Second-order bounds on the dipole moment μ_z of pyrylium

Pyrylium, C₅H₅O⁺, is the planar ring O–CH–CH–CH–CH–CH, numbered 1 to 6 in that order. The ring atoms lie on a circle in the yz plane, with z pointing from its centre to O1 and numbers increasing from +z towards +y, and outside bonds are radial. Its bonds, and their symmetric copies, are O1–C2 = 1.32, C2–C3 = 1.38, C3–C4 = 1.40 and C–H = 1.09 Å. Ĥ is the Coulomb Hamiltonian of 6 π electrons (36 more are frozen) in 6 orbitals: π₁² π₂² π₃² of Hartree–Fock (RHF) in cc-pVDZ, and the 3 virtual π combinations closest to the STO-3G space. Its rounded integrals define a finite-basis problem, not the continuum one. Energies are in Eh, with totals counted from E(RHF) = −266.866 Eh. The Fock levels are π₁ −0.881 (66% on O1), π₂ −0.646 (35% on C4), π₃ −0.579 (26% each on C2 and C6), π₄ −0.086 (37% on C4), π₅ 0.007 (26% each on C3 and C5) and π₆ 0.197 (27% on C4). Percentages are uncertified weights of orbitals on atoms and, below, of vectors in excitations i → a of the RHF determinant (only the largest are listed).

ψ is the lowest of 95 ¹A₁ states (in C₂v), and A is the dipole moment μ_z, Σqz over all charges q, about the centre of nuclear charge (in D). Operators are projected on these states. Enclose ⟨A⟩ in ψ with a width quadratic in the error of the trial states φ: the normalized Møller–Plesset wavefunctions through a given order. A sharp floor under the second level may be used. Bounds are rounded outwards. Widths are taken from the printed bounds; other table entries, intermediate steps and diagnostics use unrounded values.

As exceptions, shares of the width and ratios quoted in the text come from the printed numbers. The bound s on the sine of φ's angle to ψ is rounded up.

The one-electron matrix of A has the rounded eigenvalues −6.34, −3.35, −3.29, 3.27, 3.28, 6.73, and the frozen electrons add 3.34. Filling the unrounded ones from either end with 3 pairs gives A₋ = −22.7 ≤ A ≤ A₊ = 29.9. The second ¹A₁ level (61% π₂ → π₄), rounded down, is β = 0.240. A verified Cholesky factorization of Ĥ − β plus a rank-one term proves that only ψ lies below it (this step needs the whole matrix, and is not timed below). Let E and a be the means in φ, r = (Ĥ − E)φ, σ = ‖r‖ and f = (A − a)φ. By Temple and Eckart, the sine of φ's angle to ψ is at most s = σ/√(σ² + (β − E)²).

For x ⊥ φ, subtracting [Ĥ, |x⟩⟨φ| − |φ⟩⟨x|] from A leaves ⟨A⟩ unchanged since ψ is an eigenstate (the hypervirial theorem). In φ, the mean becomes a′ = a − 2⟨r, x⟩ and the spread ρ = ‖f − Kx‖, where K is Ĥ − E projected off φ. Splitting ψ along and across φ then puts ⟨A⟩ between a′ ∓ 2sρ + s²(A∓ − a′ ∓ 2σ‖x‖), and solving Kx ≈ f removes the term linear in s.

Order 4 has E = −0.0596 and σ = 0.01341, so s = 0.01341/√(0.01341² + 0.2996²) ≈ 0.0448. It has a = −0.927, ‖f‖ = 5.459 and ⟨r, f⟩ = −0.0157. On f, K has mean 0.40621 and root mean square 0.41690, so the best multiple is x = (0.40621/0.41690²) f = 2.34 f, with ρ = 5.459×√(1 − (0.40621/0.41690)²) ≈ 1.23. With x minimizing ρ among m vectors f, Kf, …:
m | ms | ρ | ‖x‖ | a′ | 2sρ | lower | upper
0 | – | 5.46 | 0 | −0.927 | 0.488 | −1.5 | −0.3
1 | 0.3 | 1.23 | 12.8 | −0.853 | 0.110 | −1.01 | −0.68
2 | 0.9 | 0.480 | 13.8 | −0.828 | 0.0429 | −0.92 | −0.72
4 | 2 | 0.144 | 14.1 | −0.822 | 0.0129 | −0.88 | −0.74
8 | 2 | 0.0139 | 14.1 | −0.819 | 0.00125 | −0.87 | −0.75
16 | 3 | 3.54×10⁻⁵ | 14.1 | −0.819 | 3.17×10⁻⁶ | −0.87 | −0.75

At m = 8 the bounds are −0.819 − 0.00125 − 0.00200×(21.88 + 0.38) and −0.819 + 0.00125 + 0.00200×(30.72 + 0.38). The two terms in ρ are then 2.1% of the width, against 81% at m = 0. The last x is 52% π₂ → π₄ and 32% π₃ → π₅, and its largest contributions to a′ − a are 0.031 (π₂ → π₄), 0.019 (π₂ π₃ → π₄ π₅) and 0.010 (π₂ π₃² → π₄ π₅²).

Diagonalization gives −0.8186, from which these errors are counted. Each row uses the first m within 15% of its best width, and the last column divides its width by 0.154, the distance from RHF's −0.973 to the uncertified true −0.819 (A₋ or A₊ marks a bound no better than that):
φ | dimension | σ | s | error of a | of the last a′ | width at m = 0 | m used | lower | upper | relative width
RHF | 1 | 0.224 | 0.683 | −0.15 | −0.0097 | 44 | 2 | −17 | 19 | 230
order 1 | 31 | 0.0898 | 0.297 | −0.16 | −0.033 | 13 | 4 | −3.3 | 2.3 | 36
order 2 | 89 | 0.0442 | 0.148 | −0.16 | −0.012 | 4.5 | 4 | −1.5 | 0.0 | 9.7
order 3 | 95 | 0.0238 | 0.0794 | −0.14 | −0.0029 | 2.2 | 8 | −0.97 | −0.62 | 2.3
order 4 | 95 | 0.0134 | 0.0448 | −0.11 | −0.00065 | 1.2 | 8 | −0.87 | −0.75 | 0.78
order 6 | 95 | 0.00442 | 0.0148 | −0.045 | −2.7×10⁻⁵ | 0.34 | 8 | −0.824 | −0.811 | 0.084
order 8 | 95 | 0.00141 | 0.00470 | −0.014 | −1.2×10⁻⁶ | 0.11 | 16 | −0.8191 | −0.8179 | 0.0078

From order 1 to order 8, s falls 63-fold, the plain width 120-fold and the corrected one 4700-fold. The RHF value, −0.97276, is first excluded by order 3, and order 8 proves that correlation in this space raises ⟨A⟩ by 0.1536 to 0.1549 D. ⟨A⟩ is negative, as order 3 is the first to prove. Of the uncertified shift, 0.154, changes of occupation (chiefly π₂ −0.054, π₃ −0.072, π₄ +0.060, π₅ +0.062 and π₆ +0.028) supply 0.047. The other 0.107 is off-diagonal, A_pq times the density matrix, with its largest terms from π₂–π₄ (2×3.25×0.0445 ≈ 0.29) and π₃–π₅ (2×3.28×(−0.0349) ≈ −0.23).